Lower bounds from spin-reflection positivity for a C₈H₈ hydrocarbon with one square in the Pariser–Parr–Pople model

The molecule is C₈H₈, with the SMILES C=CC=CC1=CC=C1. Its eight carbons, numbered in that order, have one π orbital each, and the eight bonds are 1–2–…–8 and 5–8. The Hamiltonian is H = −Σ tᵢⱼhᵢⱼ + U Σ nᵢ↑nᵢ↓ + Σ Vᵢⱼ(nᵢ − 1)(nⱼ − 1), where hᵢⱼ = Σσ (c†ᵢσ cⱼσ + h.c.) hops along a bond. The hopping tᵢⱼ is 2.6 eV on 1–2 and 3–4, 2.2 eV on 2–3 and 4–5, and 2.4 eV on the other bonds, with U = 11.26 eV. The geometry is idealized as flat, with bonds of 1.4 Å, regular rings, radial bonds from the rings and 120° angles in the chains; 1–2–3–4, 2–3–4–5 and 3–4–5–8 are trans. The last sum has each pair of atoms once. At r Å apart, Vᵢⱼ is Ohno's form U/√(1 + (Ur/14.4)²) rounded to 0.01 eV, which at the shortest distances gives 7.59 eV at 1.40 Å, 6.11 eV at 1.98 Å and 5.25 eV at 2.425 Å.

E(M) is the lowest energy of this finite lattice model with eight π electrons and Sᶻ = M, that is, with total spin at least M. We certify these energies and the spin gap.

Bounds are rounded outwards (lower ones down, upper ones up), unless marked ≈. Differences and percentages come from the printed numbers, and errors marked < are rounded up.

Atoms 1, 3, 5 and 7 form one sublattice, against four in the other, and we start from half the difference, M = 0. Exchange particles and holes for the down spins, with a sign on one sublattice. A state becomes a 70×70 matrix W, indexed by the occupations a of four up electrons and b of four down holes. H acts as L(W) = TW + WT + D∘W, where T is the spinless hopping, ∘ multiplies entries, and D(a, b) = ½Σᵢⱼ Vᵢⱼ(aᵢ − bᵢ)(aⱼ − bⱼ) with Vᵢᵢ = 11.26 eV. Moving one electron from atom 1 to 2 costs D = 11.26 − 7.59 = 3.67 eV. The matrix V has no eigenvalue below 1.91 eV, so the cross term −a·Vb is minus a Gram matrix.

Replacing a Hermitian W by |W| can't raise that term and changes no other, so some lowest state has W₀ ⪰ 0 (Lieb). If W ≻ 0 and L(W) ⪰ eW, then E(0) tr(W₀W) = tr(W₀L(W)) ≥ e tr(W₀W). This matrix form of Barta's bound needs only 70×70 factorizations for 4,900 amplitudes. The Hückel levels are ±5.213, ±3.854, ±2.052 and 0 (twice) eV. W = 1 has L(W) = 2T, so the lowest four give e ≈ 2×(−11.119) = −22.238 eV. The best determinant found gives −15.18465 eV and a converged Lanczos vector −16.11626 eV. Errors below are measured from the latter, as shares of the correlation energy between the two, 0.93161 eV.

The matrix exp(−βT) is a projected spin-density-wave state, and multiplying its entries by exp(−gD), a Jastrow factor, keeps it positive (β and g are in 1/eV). With tr W² = 1 and δ = 10⁻⁷ added to the diagonal, the largest e and the Rayleigh quotient bracket E(0) (a dash is below −100):

β | g = 0 | g = 0.02 | g = 0.05 | g = 0.07 | g = 0.1
0.3 | [−22.4, −15.0] | [−17.8, −14.9] | [−17.2, −14.5] | [−17.4, −14.1] | [−17.8, −13.5]
0.5 | [–, −15.36] | [−53, −15.61] | [−19.0, −15.74] | [−16.64, −15.68] | [−16.98, −15.41]
0.7 | [–, −15.0] | [−89, −15.50] | [−29, −15.86] | [−18.0, −15.94] | [−16.96, −15.85]
1.5 | [–, −14.5] | [–, −15.12] | [−47, −15.69] | [−33, −15.89] | [−24.2, −15.97]
3 | [–, −14.4] | [–, −15.0] | [−58, −15.62] | [−42, −15.85] | [−30, −15.95]
10 | [–, −14.4] | [–, −15.0] | [−60, −15.62] | [−43, −15.84] | [−31, −15.95]

The best lower bound here, at β = 0.5 and g = 0.07, errs by 56%, and the best upper bound, at β = 1.5 and g = 0.1, by 16%. The latter state's own lower bound is worse than that of W = 1. Lanczos vectors grown from W = 1 needn't be positive, so δ is tuned for their lower bounds.

steps | least eigenvalue of W | δ | E(0) ≥ | error | E(0) ≤ | error
4 | −0.02 | 0.1 | −17.71 | 171% | −14.682 | 154%
8 | −0.004 | 0.03 | −16.86 | 80% | −16.037 | 8.5%
12 | −6×10⁻⁴ | 0.01 | −16.36 | 26% | −16.1134 | 0.31%
16 | −2×10⁻⁴ | 0.003 | −16.23 | 12% | −16.11608 | 0.019%
24 | 2×10⁻⁵ | 10⁻⁴ | −16.1210 | 0.51% | −16.11626 | <0.002%

After 66 Lanczos steps, W's eigenvalues begin 0.676, 0.664, 0.143, 0.139 and 0.121. With δ = 10⁻⁷ it proves −16.11627 ≤ E(0) ≤ −16.11626 eV, in 0.08 s. Other sectors go the same way.

M | size of W | free electrons | E(M) ≥ | E(M) ≤ | E(M) − E(M − 1)
0 | 70 | −22.238 | −16.1163 | −16.1162 | –
1 | 56 | −22.238 | −15.8142 | −15.8140 | [0.3020, 0.3023]
2 | 28 | −18.134 | −12.7184 | −12.7183 | [3.0956, 3.0959]
3 | 8 | −10.426 | −7.3432 | −7.3431 | [5.3751, 5.3753]
4 | 1 | 0.000 | 0.0000 | 0.0000 | [7.3431, 7.3432]

So the ground state is a singlet, and the lowest state of higher spin is 0.3020 to 0.3023 eV above it, against 0.000 eV for free electrons.